Lattice gas on the breathing pyrochlore lattice, with V₁, V₂, V₃ and V₄′

The infinite breathing pyrochlore lattice has sites (0,0,0), (2,2,0), (2,0,2), (0,2,2), repeated with periods (5,5,0), (5,0,5) and (0,5,5), with metric R² = x² + y² + z². Each site has an occupation n = 0 or 1, and H = Σ V nᵢnⱼ, counting each pair once, with couplings labelled by symmetry class.

class | R² | example | pairs per site
1 | 8 | (0,0,0) to (2,2,0) | 3/2
2 | 18 | (−3,−3,0) to (0,0,0) | 3/2
3 | 38 | (0,0,0) to (5,−3,2) | 6
4′ | 50 | (0,0,0) to (5,5,0) | 3

Bound the least energy per site E₀ at each density θ from 0 to 1/2, for (V₁, V₂, V₃, V₄′) = (−3, 1, 2, 1), (10, 3, 4, −2), (6, −1, 2, 2) and (6, 4, −2, 1).

With spatial averages θ = ⟨n⟩ and P = ⟨nᵢnⱼ⟩, the energy per site is E = (3/2)V₁P₁ + (3/2)V₂P₂ + 6V₃P₃ + 3V₄′P₄′. An inequality that holds in every state of a small cluster can be averaged over all the cluster's symmetry images. That makes it a linear constraint on these moments in any configuration, periodic or not. Below, a, b, c, … are the values on a cluster's sites, in order, and brackets give the classes of their pairs. Coexisting domains of two structures attain the chord between their points (θ, E). Kanamori's method proves a chord to be E₀ by writing E minus the chord as a sum of nonnegative terms.

For (−3, 1, 2, 1), E = −(9/2)P₁ + (3/2)P₂ + 12P₃ + 3P₄′. A search of periodic cells suggests these structures, with moments (θ, P₁, P₂, P₃, P₄′):
I: the empty lattice; (0, 0, 0, 0, 0); E = 0
II: particles only at (0,0,0), (2,2,0), (2,0,2), (0,2,2), with periods (10,0,0), (0,10,0), (0,0,10) (16-site cell, space group P-43m); (1/4, 1/4, 0, 0, 0); E = −9/8
III: particles only where y ≡ 0 mod 2 (8-site cell, space group P-4m2); (1/2, 1/2, 1/6, 1/6, 1/6); E = 1/2

On the pair a (0,0,0), b (2,2,0) [in class 1], L₁ = ⟨b(1−a)⟩ = θ − P₁ ≥ 0.
Chord I–II is exact, as E + (9/2)θ = (9/2)L₁ + (3/2)P₂ + 12P₃ + 3P₄′ ≥ 0.
On the triangle a (0,0,0), b (5,5,0), c (2,0,2) [ac in class 1; bc in 3; ab in 4′], the integer N = b+c−a has ⟨N⟩ = θ and ⟨N²⟩ = 3θ − 2P₁ + 2P₃ − 2P₄′, so N(N−1) ≥ 0 gives L₂ = θ − P₁ + P₃ − P₄′ ≥ 0.
On the tetrahedron a (0,−3,−3), b (−3,0,−3), c (−5,−5,0), d (0,0,0) [ab, ad, bd in 2; ac, bc in 3; cd in 4′], N = a+b+c+d has ⟨N⟩ = 4θ and ⟨N²⟩ = 4θ + 6P₂ + 4P₃ + 2P₄′, so (N−1)(N−2) ≥ 0 gives L₃ = 1 − 4θ + 3P₂ + 2P₃ + P₄′ ≥ 0.
On a (0,−3,−3), b (−3,0,−3), c (−3,−3,0), d (0,0,0), e (2,2,0), f (2,0,2) [de, df, ef in 1; ab, ac, ad, bc, bd, cd in 2; ae, af, be, cf in 3; bf, ce in 4′], N = a+b+c−d+e+f has ⟨N⟩ = 4θ and ⟨N²⟩ = 6θ − 2P₁ + 8P₃ + 4P₄′, so (N−1)(N−2) ≥ 0 gives L₄ = 1 − 3θ − P₁ + 4P₃ + 2P₄′ ≥ 0.
Chord II–III is exact, as E − ((13/2)θ − 11/4) = (1/4)L₁ + 2L₂ + (1/2)L₃ + (9/4)L₄ ≥ 0.

So at chemical potential μ the ground state has θ = 1/4 for −9/2 < μ < 13/2. A linear program at fixed θ also bounds E₀, starting from the range that the one-site moment leaves each term alone (Fréchet's inequalities). The table gives its bound at the θ of II and III as larger clusters are admitted, and the worst gap there, relative to the 5/2 by which III beats a random arrangement with the same θ, which has E = 3.

θ | 1/4 | 1/2 | gap
each term alone (Fréchet) | −9/8 | −9/4 | 110%
plus L on ≤ 3 sites | −9/8 | −9/4 | 110%
plus L on ≤ 4 sites | −9/8 | −7/4 | 90%
plus L on ≤ 6 sites | −9/8 | 1/2 | 0

For (10, 3, 4, −2), E = 15P₁ + (9/2)P₂ + 24P₃ − 6P₄′. The candidates are:
I: θ = 0, E = 0
IV: particles only where x − z ≡ 3 mod 5 (4-site cell, space group R3m); (1/4, 0, 0, 0, 1/4); E = −3/2
V: particles only where z ≡ 2 mod 5 (4-site cell, space group Imm2); (1/2, 1/6, 1/6, 1/6, 1/2); E = 17/4

Chord I–IV is exact, as E + 6θ = 6L₂ + 21P₁ + (9/2)P₂ + 18P₃ ≥ 0.
On (0,0,0), (5,5,0) [in class 4′], L₅ = ⟨b(1−a)⟩ = θ − P₄′ ≥ 0.
On the tetrahedron a (−3,−3,0), b (0,0,0), c (2,0,2), d (0,2,2) [bc, bd, cd in 1; ab in 2; ac, ad in 3], N = a+b+c+d has ⟨N⟩ = 4θ and ⟨N²⟩ = 4θ + 6P₁ + 2P₂ + 4P₃, so (N−1)(N−2) ≥ 0 gives L₆ = 1 − 4θ + 3P₁ + P₂ + 2P₃ ≥ 0.
On a (2,−5,−3), b (−3,0,−3), c (0,0,0), d (2,2,0), e (5,−3,2), add these lines, whose means follow the arrows:
  −(c + d + e) → −3θ
  cd → P₁
  ac + ae + bd + ce + de → 5P₃
  −ab → −P₄′
Over 2⁵ states the least sum is −1, so L₇ = 1 − 3θ + P₁ + 5P₃ − P₄′ ≥ 0.
Chord IV–V is exact, as E − (23θ − 29/4) = (5/4)L₂ + 2L₅ + (9/2)L₆ + (11/4)L₇ ≥ 0.
So θ = 1/4 for −6 < μ < 23. At θ = 1/2 the linear program's bound, with Fréchet's inequalities always kept, drops from 17/4 to 687/164 without L₂, 39/20 without L₆ and 11/4 without L₇. No other single L matters there.

For (6, −1, 2, 2), E = 9P₁ − (3/2)P₂ + 12P₃ + 6P₄′. The candidates are:
I: θ = 0, E = 0
VI: particles only at (0,−3,−3), (−3,0,−3), (−3,−3,0), (0,0,0), with periods (10,0,0), (0,10,0), (0,0,10) (16-site cell, space group P-43m); (1/4, 0, 1/4, 0, 0); E = −3/8
VII: particles only where y ≡ 0, 7 mod 10 (8-site cell, space group P-4m2); (1/2, 1/6, 1/2, 1/6, 1/6); E = 15/4

On (5,2,−3), (0,0,0), (5,5,0) [ac in 2; ab in 3; bc in 4′], (a+b−c)(a+b−c−1) ≥ 0 gives L₈ = θ − P₂ + P₃ − P₄′ ≥ 0.
Chord I–VI is exact, as E + (3/2)θ = (3/2)L₈ + 9P₁ + (21/2)P₃ + (15/2)P₄′ ≥ 0.
On the tetrahedron a (0,0,0), b (5,5,0), c (2,0,2), d (0,2,2) [ac, ad, cd in 1; bc, bd in 3; ab in 4′], N = a+b+c+d has ⟨N⟩ = 4θ and ⟨N²⟩ = 4θ + 6P₁ + 4P₃ + 2P₄′, so (N−1)(N−2) ≥ 0 gives L₉ = 1 − 4θ + 3P₁ + 2P₃ + P₄′ ≥ 0.
On a (−3,0,−3), b (−3,−3,0), c (0,0,0), d (2,2,0), e (2,0,2), f (0,2,2) [cd, ce, cf, de, df, ef in 1; ab, ac, bc in 2; ad, af, be, bf in 3; ae, bd in 4′], N = a+b−c+d+e+f has ⟨N⟩ = 4θ and ⟨N²⟩ = 6θ − 2P₂ + 8P₃ + 4P₄′, so (N−1)(N−2) ≥ 0 gives L₁₀ = 1 − 3θ − P₂ + 4P₃ + 2P₄′ ≥ 0.
Chord VI–VII is exact, as E − ((33/2)θ − 9/2) = 3L₉ + (3/2)L₁₀ ≥ 0.
So θ = 1/4 for −3/2 < μ < 33/2. At θ = 1/2 the linear program's bound drops from 15/4 to 9/4 without L₉ and 93/28 without L₁₀. No other single L matters there.

For (6, 4, −2, 1), E = 9P₁ + 6P₂ − 12P₃ + 3P₄′. The candidates are:
I: θ = 0, E = 0
VIII: particles only at (2,5,−3), (0,0,0), (5,−3,2), (−3,2,5), with periods (10,0,0), (0,10,0), (0,0,10) (16-site cell, space group P2₁3); (1/4, 0, 0, 1/8, 0); E = −3/2
IX: particles only where 2x + y ≡ 0, 1, 2, 9 mod 10 (8-site cell, space group C222₁); (1/2, 1/6, 1/6, 1/3, 1/6); E = −1

On a (0,−5,−5), b (2,−3,−5), c (5,−8,−3), d (2,−5,−3), e (0,−3,−3), f (−3,0,−3), g (5,−5,0), k (7,−3,0), l (0,0,0), m (2,2,0), o (7,−5,2), p (5,−3,2), r (2,0,2), s (0,2,2), t (5,0,5), add:
  4(c + f + t) + d + e + g + l + p + r → 18θ
  2(ab + ko + ms) + bd + be + gk + kp + lm + mr → 12P₁
  −(bg + bl + dk + dl + dp + eg + em + er + gr + kr + lp + mp) − 2(ac + af + bc + bf + ck + co + fm + fs + kt + mt + ot + st) → −36P₃
  ag + al + do + es + or + ps → 6P₄′
  ak + am + bo + bs + ks + mo − (ap + ar + ds + eo + gs + lo) → 0, in a further class 7, with R² = 78
Over 2¹⁵ states the least sum is 0, so L₁₁ = 3θ + 2P₁ − 6P₃ + P₄′ ≥ 0.
Chord I–VIII is exact, as E + 6θ = 2L₁₁ + 5P₁ + 6P₂ + P₄′ ≥ 0.
On the regular tetrahedron a (0,−3,−3), b (−3,0,−3), c (−3,−3,0), d (0,0,0) [all pairs in class 2], N = a+b+c+d has ⟨N⟩ = 4θ and ⟨N²⟩ = 4θ + 12P₂, so (N−1)(N−2) ≥ 0 gives L₁₂ = 1 − 4θ + 6P₂ ≥ 0.
On the regular tetrahedron a (0,0,0), b (2,2,0), c (2,0,2), d (0,2,2) [all pairs in class 1], N = a+b+c+d has ⟨N⟩ = 4θ and ⟨N²⟩ = 4θ + 12P₁, so (N−1)(N−2) ≥ 0 gives L₁₃ = 1 − 4θ + 6P₁ ≥ 0.
On a (0,−5,−5), b (2,−3,−5), c (5,0,−5), d (7,2,−5), e (2,−5,−3), f (0,−3,−3), g (7,0,−3), k (5,2,−3), l (5,−5,0), m (7,−3,0), o (0,0,0), p (2,2,0), r (7,−5,2), s (5,−3,2), t (2,0,2), u (0,2,2), add:
  −4(b + c + e + f + g + k + l + m + o + p + s + t) − 6(a + d + r + u) → −72θ
  4(be + bf + cg + ck + ef + gk + lm + ls + ms + op + ot + pt) + 2(ab + ae + af + cd + dg + dk + lr + mr + ou + pu + rs + tu) → 72P₁
  2(bc + el + fo + gm + kp + st) → 12P₂
  −(bg + bk + bl + bo + ce + cf + cm + cp + em + eo + es + fl + fp + ft + gl + gp + gs + km + ko + kt + lt + mt + os + ps) → −24P₃
  4(ac + al + ao + bd + dm + dp + er + fu + gr + ku + rt + su) → 48P₄′
Over 2¹⁶ states the least sum is −24, so L₁₄ = 2 − 6θ + 6P₁ + P₂ − 2P₃ + 4P₄′ ≥ 0.
On a (−5,0,−5), b (−3,2,−5), c (0,−3,−3), d (−3,0,−3), e (−5,2,−3), f (−8,5,−3), g (−3,−3,0), k (0,0,0), l (−8,2,0), m (2,2,0), o (−5,5,0), p (−3,7,0), r (2,0,2), s (0,2,2), t (−3,5,2), u (−5,7,2), v (−3,2,5), w (0,5,5), add:
  2(b + m + p) → 6θ
  ad + ae + de + kr + ks + ot + ou + rs + tu → 9P₁
  3(cd + ck + dk + ef + eo + fo + st + sw + tw) + 2(dg + el + gk + lo + sv + tv) → 39P₂
  −(ac + af + ag + al + cr + fu + gr + lu + rv + rw + uv + uw) − 2(bc + bf + bk + bo + cm + dl + dm + do + ds + eg + ek + ep + et + fp + gs + kt + kv + lt + mt + mw + os + ov + ps + pw) → −60P₃
  2(ak + ao + ce + cs + df + dr + eu + ft + kw + ow + rt + su) + bg + bl + gm + lp + mv + pv → 30P₄′
  am + ap + br + bu + mu + pr − (as + at + du + er + ku + or) → 0, in class 7
  cl + cv + fg + fv + gw + lw − (co + ct + dw + ew + fk + fs) → 0, in a further class 8, with R² = 98
Over 2¹⁸ states the least sum is −6, so L₁₅ = 2 + 2θ + 3P₁ + 13P₂ − 20P₃ + 10P₄′ ≥ 0.
Chord VIII–IX is not proved: E − (2θ − 37/18) = (11/6)L₁₁ + (65/72)L₁₂ + (47/72)L₁₃ + (2/9)L₁₄ + (1/36)L₁₅ ≥ 0 falls 1/18 short, at moments (7/18, 5/54, 5/54, 25/108, 1/27) for which no structure was found.
At θ = 1/2 the linear program's bound drops from −23/22 to −11/5 without L₁₁, −71/40 without L₁₂, −7/5 without L₁₃ and −11/10 without L₁₄. No other single L matters there.

The searches whose results were kept took 3 s.